A moment bootstrap for the Hubbard model on the distorted diamond chain at n = 7/9

Spin-½ electrons move on an infinite one-dimensional lattice with sites A, B and C in each cell. Each cell's bonds, with the far end's cell offset in brackets, are of two types:
  α (strong sides): A–B, C–A(1), with t = 1
  β (weak sides): A–C, B–A(1), with t = 0.3
Coordination numbers are 4 for A, and 2 for B and C.

  H = −Σ_bonds t T_ij + Σ_sites U d_i,

with T_ij = Σ_σ (c†_iσ c_jσ + h.c.), n_i = n_i↑ + n_i↓ and d_i = n_i↑ n_i↓. Here U = 1. There are n = 7/9 electrons per site, or 7/3 per cell, and e is the ground-state energy per site. Which families of operators raise the lower bound on e most?

Bounds on e are rounded outwards (lower ones down, upper ones up). Gaps and percentages come from the rounded bounds.

For any operators O_a, the matrix ⟨O_a† O_b⟩ is positive semidefinite. The expectation values (moments) of a ground state averaged over the symmetries of H obey this. So the least energy of all symmetric moments that do, and that have the given density, is a lower bound, which a sum of squares certifies. Sites are named by position, so B1 is site B of cell 1. The equations of motion
  [c↑(A1), H] = −0.3 [c↑(B0) + c↑(C1)] − [c↑(C0) + c↑(B1)] + n↓(A1) c↑(A1),
  [c↑(B0), H] = −c↑(A0) + n↓(B0) c↑(B0) − 0.3 c↑(A1)
suggest which O to try.

Positive density matrices on single bonds, kept throughout, give e ≥ −1.27849. At that optimum the amplitudes g = ⟨c†_i↑ c_j↑⟩ around site A have Σg² = 4 × 0.4083² ≈ 0.667, above Pauli's limit ⟨n↑⟩(1 − ⟨n↑⟩) = 0.537 × 0.463 ≈ 0.249. Operators are taken from windows: those of radius 0 to 2, counted in bonds, around the site A0 hold 1, 5 and 7 sites. Taking as O every c_i and c†_i in the largest window gives −0.92858. That optimum has Σg² = 2 × 0.334² + 2 × 0.114² ≈ 0.249. The site is empty, spin up, spin down or doubly occupied with probabilities 0.168, 0.361, 0.361 and 0.110, for which Cauchy–Schwarz allows 0.361(√0.168 + √0.110)² ≈ 0.199, so no state has these moments. Adding b_iσ = (2n_i,−σ − 1)c_iσ gives −0.87633. With windows of radius 0, 1 and 2 this bound is −1.27849, −0.88098 and −0.87633.

Upper bounds come from trial states. Uncorrelated sites, filled at random so as to minimize just the on-site terms, have energy 0. A Hartree–Fock state (local spins up to 0.09, a net spin of 0.06 per site) gives e ≤ −0.81325. Matrix-product states of bond dimension 16, 40 and 100 give e ≤ −0.82933, −0.83035 and −0.83046. A gap is the distance from a lower bound to −0.83046, relative to the energy 0.83046 gained over the uncorrelated sites.

Each round now tries every remaining family and keeps the best. One-site operators fill the window of radius 2, and the others that of radius 1, which has 4 bonds. Here a pair i, j is a bond; l is two bonds from i; ñ_i = n_i − 1; S is the spin. Adjoints and all spin components are included. The 3-site ρ is the density matrix of the sites C0 A1 B1, A0 B0 C0, A0 B0 A1, B0 A1 B1 and B0 A1 C1. A ground state also has ⟨[H, O]⟩ = 0, which is tried for number-conserving O of low degree whose equation needs no new moments. Each entry is the rise of the rounded lower bound, in percent of the distance 0.04587 from −0.87633 to the upper bound, and 0 stands for anything under 0.05.
family | new moments at first | round 1 | round 2 | round 3 | round 4 | round 5 | round 6
{n_i, n_i², S_i, c†_i c_j} | 77 | 10.4 | 0.2 | 0.5 | 0.5 | 0 | 0
{c_i c_i, c_i c_j} | 26 | 0 | 0.3 | 1.8 | 0.7 | 0.3 | 0.1
ñ_i c_j | 55 | 4.9 | 0.8 | 2.9 | 3.2 | kept | kept
S_i c_j | 55 | 29.0 | kept | kept | kept | kept | kept
c†_i c_j c_j | 53 | 9.4 | 1.8 | 4.9 | 2.9 | 2.9 | 3.5
S_i S_j | 8 | 0 | 0 | 0 | 0 | 0 | 0
S_i b_j | 55 | 16.4 | 2.0 | 3.6 | 2.2 | 1.2 | 1.4
c†_i c_l | 36 | 0 | 0 | 0 | 0 | 0 | 0
ñ_i c_l | 71 | 4.3 | 0.1 | 1.4 | 1.6 | 4.1 | kept
S_i S_l | 17 | 0 | 0 | 0 | 0 | 0 | 0
3-site ρ | 314 | 20.2 | 4.0 | 10.6 | kept | kept | kept
⟨[H, O]⟩ = 0 | 0 | 13.2 | 6.7 | kept | kept | kept | kept
Once ⟨[H, O]⟩ = 0 is in, the gain from 3-site ρ grows from 4.0% to 10.6%. Once ⟨[H, O]⟩ = 0 is in, the gain from c†_i c_j c_j grows from 1.8% to 4.9%. Most of what 3-site ρ offered in round 1 is also supplied by S_i c_j. Most of what S_i b_j offered in round 1 is also supplied by S_i c_j.

In the ladder each row adds to those above it. The last columns are some uncertified means at one optimum. Sums and limits use their unrounded values.
added | moments | largest matrix | seconds for this solve alone | lower bound | gap | d_i on A | T_ij on α | T_ij on β | S_i·S_j on α | S_i·S_j on β | Σg² | its Cauchy–Schwarz limit
bonds only | 24 | 4 | <0.1 | −1.27849 | 54% | 0.260 | 1.633 | 1.633 | −0.276 | −0.276 | 0.667 | 0.245
c_i | 32 | 7 | <0.1 | −0.92858 | 12% | 0.110 | 1.336 | 0.456 | −0.377 | −0.193 | 0.249 | 0.199
b_i | 51 | 14 | <0.1 | −0.87633 | 5.5% | 0.177 | 1.328 | 0.411 | −0.320 | −0.076 | 0.242 | 0.244
S_i c_j | 106 | 22 | <0.1 | −0.86301 | 3.9% | 0.184 | 1.316 | 0.431 | −0.198 | −0.019 | 0.240 | 0.245
⟨[H, O]⟩ = 0 | 106 | 22 | <0.1 | −0.85995 | 3.6% | 0.186 | 1.342 | 0.343 | −0.205 | −0.012 | 0.240 | 0.245
3-site ρ | 373 | 22 | 0.2 | −0.85511 | 3.0% | 0.189 | 1.346 | 0.332 | −0.205 | −0.008 | 0.240 | 0.246
ñ_i c_j | 381 | 30 | 0.2 | −0.85366 | 2.8% | 0.188 | 1.342 | 0.335 | −0.206 | −0.006 | 0.239 | 0.245
ñ_i c_l | 461 | 42 | 0.3 | −0.85177 | 2.6% | 0.188 | 1.341 | 0.332 | −0.206 | −0.007 | 0.239 | 0.245
c†_i c_j c_j | 487 | 50 | 0.3 | −0.85018 | 2.4% | 0.189 | 1.343 | 0.324 | −0.207 | −0.007 | 0.238 | 0.245
all the others at once | 668 | 58 | 0.5 | −0.84865 | 2.2% | 0.189 | 1.345 | 0.314 | −0.208 | −0.008 | 0.238 | 0.245
A spin with four neighbours has Σ_j S_i·S_j ≥ −1.5. In the row 'c_i', site A holds a spin with probability 0.722, which allows −1.083, yet the sum is −1.139. The later rows respect this to 0.01 at that site.

From the bound −0.85018 after round 6, leaving out c_i costs 0.01432; ⟨[H, O]⟩ = 0 costs 0.00744; b_i costs 0.00465; S_i c_j costs 0.00374; ñ_i c_j costs 0.00280; ñ_i c_l costs 0.00213; 3-site ρ costs 0.00205; c†_i c_j c_j costs 0.00159.

The gap 0.01819 of the best bound splits among the terms of H by the difference of their uncertified means:
term | coefficient per site | mean in the bound | in the best trial state | part of the gap
d_i on A | 1/3 | 0.1890 | 0.1906 | 0.0005
d_i on B and C | 2/3 | 0.0717 | 0.0778 | 0.0041
T_ij on α bonds | −2/3 | 1.3449 | 1.3538 | −0.0059
T_ij on β bonds | −0.2 | 0.3143 | 0.2167 | 0.0195

Result: −0.84865 ≤ e ≤ −0.83046, a gap of 2.2%. The best mean-field energy found, −0.81325, is too high by 0.01721 to 0.03540.